Ground-state positivity for the XYZ model on an open chain of three sites

Each site has a spin ½ with Pauli matrices X, Y, Z, and a string is a product of these. Without a trial state, bound ⟨O⟩ from below in every ground state, for
  (a) H = 4X₁X₂ + 2X₂X₃ + 2Y₁Y₂ + 2Y₂Y₃ + Z₁Z₂ + 4Z₂Z₃
    O = −Y₂Y₃
  (b) H = −X₁X₂ − X₂X₃ − Y₁Y₂ − Y₂Y₃ + 3Z₁Z₂ + 3Z₂Z₃
    O = −Z₂Z₃

Lower bounds are rounded down. Percentages come from the rounded numbers as printed.

(a) No operator A can lower a ground state's energy E₀, so ⟨A†[H, A]⟩ = ⟨A†(H − E₀)A⟩ ≥ 0. Write Re for the Hermitian part. A commutator with H has mean 0 in any eigenstate. Take
  A₁ = 3Z₂ + 3iX₂Y₃ + iX₁Y₂ − 3iY₂X₃ + 3Z₁ + 9Z₃
    [H, A₁] = −12iX₁Y₂ + 16Z₂ + 20X₁Z₂X₃ − 12iY₁X₂ + 8X₁X₂Z₃ + 24iY₂X₃ − 6Z₁X₂X₃ − 24iX₂Y₃ + 12Y₁Z₂Y₃ + 4Z₁ − 6Z₁Y₂Y₃ − 24Z₃
    Re(A₁†[H, A₁]) = −312 − 44X₁X₂ + 144X₁X₃ + 32Y₁Y₂ − 262X₂X₃ + 208Z₂Z₃ − 282Y₂Y₃ + 6Y₁Y₃ + 12Z₁Z₂
  A₂ = 3X₁X₂ + 2iX₁Z₂Y₃ − 2X₁X₃ − 2iX₁Y₂Z₃
    [H, A₂] = 16Y₂Y₃ + 16Z₂Z₃ + 24X₁X₃ + 32iX₁Y₂Z₃ − 24X₁X₂ − 28iX₁Z₂Y₃ + 8iZ₁Y₂X₃ − 8Z₁Z₃ − 4Y₁Y₃ − 4iY₁Z₂X₃
    Re(A₂†[H, A₂]) = −240 − 64X₁X₂ + 64X₁X₃ + 240X₂X₃ − 248Z₂Z₃ − 244Y₂Y₃ − 32Y₁Y₂ − 32Y₁Y₃ − 16Z₁Z₂ − 16Z₁Z₃
  i[H, X₁Z₂Y₃]/2 = 4Y₂Y₃ − 2X₁X₂ − Y₁Y₃ + 4X₁X₃, whose mean is 0
  i[H, Z₁X₂Y₃]/2 = 4Y₁Y₃ − 2Z₁Z₃ + 2Z₁Z₂ − Y₂Y₃, whose mean is 0
Let W = Re(A₁†[H, A₁]) + Re(A₂†[H, A₂]) − 52(i[H, X₁Z₂Y₃]/2) − 7(i[H, Z₁X₂Y₃]/2), and compare it with O term by term:
operator | coefficient in W | in 727·O
Y₂Y₃ | −282 − 244 − 52·4 − 7·(−1) = −727 | −727
X₁X₂ | −44 − 64 − 52·(−2) = −4 | 0
X₁X₃ | 144 + 64 − 52·4 = 0 | 0
Y₁Y₂ | 32 − 32 = 0 | 0
X₂X₃ | −262 + 240 = −22 | 0
Z₂Z₃ | 208 − 248 = −40 | 0
Y₁Y₃ | 6 − 32 − 52·(−1) − 7·4 = −2 | 0
Z₁Z₂ | 12 − 16 − 7·2 = −18 | 0
Z₁Z₃ | −16 − 7·(−2) = −2 | 0
1 | −312 − 240 = −552 | 0
So 727·O = W + 552 + 4X₁X₂ + 22X₂X₃ + 40Z₂Z₃ + 2Y₁Y₃ + 18Z₁Z₂ + 2Z₁Z₃. As ⟨W⟩ ≥ 0 and no string's mean exceeds 1 in size, ⟨O⟩ ≥ (552 − 4 − 22 − 40 − 2 − 18 − 2)/727 = 464/727 ≥ 0.6382.

Numerically (uncertified) the least mean is 0.706, of which the bound proves 90%.

(b) Take
  A₁ = 2X₂ − iY₂Z₃ − 5X₃ − iY₁Z₂ + 4iZ₂Y₃
    [H, A₁] = −6X₁ − 2X₁Z₂Z₃ + 12iZ₁Y₂ − 8X₁Y₂Y₃ + 22X₃ − 26iZ₂Y₃ + 2Y₁Y₂X₃ + 2iY₂Z₃ + 4iY₁Z₂ + 6Y₁X₂Y₃ − 6Z₁X₂Z₃
    Re(A₁†[H, A₁]) = −220 + 10X₁X₂ + 14X₁X₃ − 36Z₁Z₂ + 80X₂X₃ − 90Y₂Y₃ − 222Z₂Z₃ + 22Y₁Y₂ + 52Y₁Y₃ − 26Z₁Z₃
  A₂ = 5X₁X₂ − 4iX₁Y₂Z₃ + Z₁Z₂
    [H, A₂] = −8Z₂Z₃ − 8X₁X₃ + 10iX₁Z₂Y₃ + 2iZ₁Y₂X₃ + 8Z₁Z₃ − 24X₁X₂ − 2iZ₁X₂Y₃ + 30iX₁Y₂Z₃
    Re(A₂†[H, A₂]) = −240 + 32X₁X₂ − 78X₂X₃ + 84Y₂Y₃ + 56Y₁Y₂ − 28Y₁Y₃ − 8Z₁Z₃ − 238Z₂Z₃
  i[H, X₁Y₂Z₃]/2 = Z₂Z₃ − Z₁Z₃ + X₁X₃ + 3X₁X₂, whose mean is 0
  i[H, Y₁X₂Z₃]/2 = Z₁Z₃ − Y₁Y₃ − Z₂Z₃ − 3Y₁Y₂, whose mean is 0
Let W = Re(A₁†[H, A₁]) + Re(A₂†[H, A₂]) − 14(i[H, X₁Y₂Z₃]/2) + 24(i[H, Y₁X₂Z₃]/2):
operator | in W | in 498·O
Z₂Z₃ | −222 − 238 − 14 + 24·(−1) = −498 | −498
X₁X₂ | 10 + 32 − 14·3 = 0 | 0
X₁X₃ | 14 − 14 = 0 | 0
Z₁Z₂ | −36 | 0
X₂X₃ | 80 − 78 = 2 | 0
Y₂Y₃ | −90 + 84 = −6 | 0
Y₁Y₂ | 22 + 56 + 24·(−3) = 6 | 0
Y₁Y₃ | 52 − 28 + 24·(−1) = 0 | 0
Z₁Z₃ | −26 − 8 − 14·(−1) + 24 = 4 | 0
1 | −220 − 240 = −460 | 0
So 498·O = W + 460 + 36Z₁Z₂ − 2X₂X₃ + 6Y₂Y₃ − 6Y₁Y₂ − 4Z₁Z₃. Thus ⟨O⟩ ≥ (460 − 36 − 2 − 6 − 6 − 4)/498 = 203/249 ≥ 0.8152.

Numerically the least mean is 0.864, of which the bound proves 94%.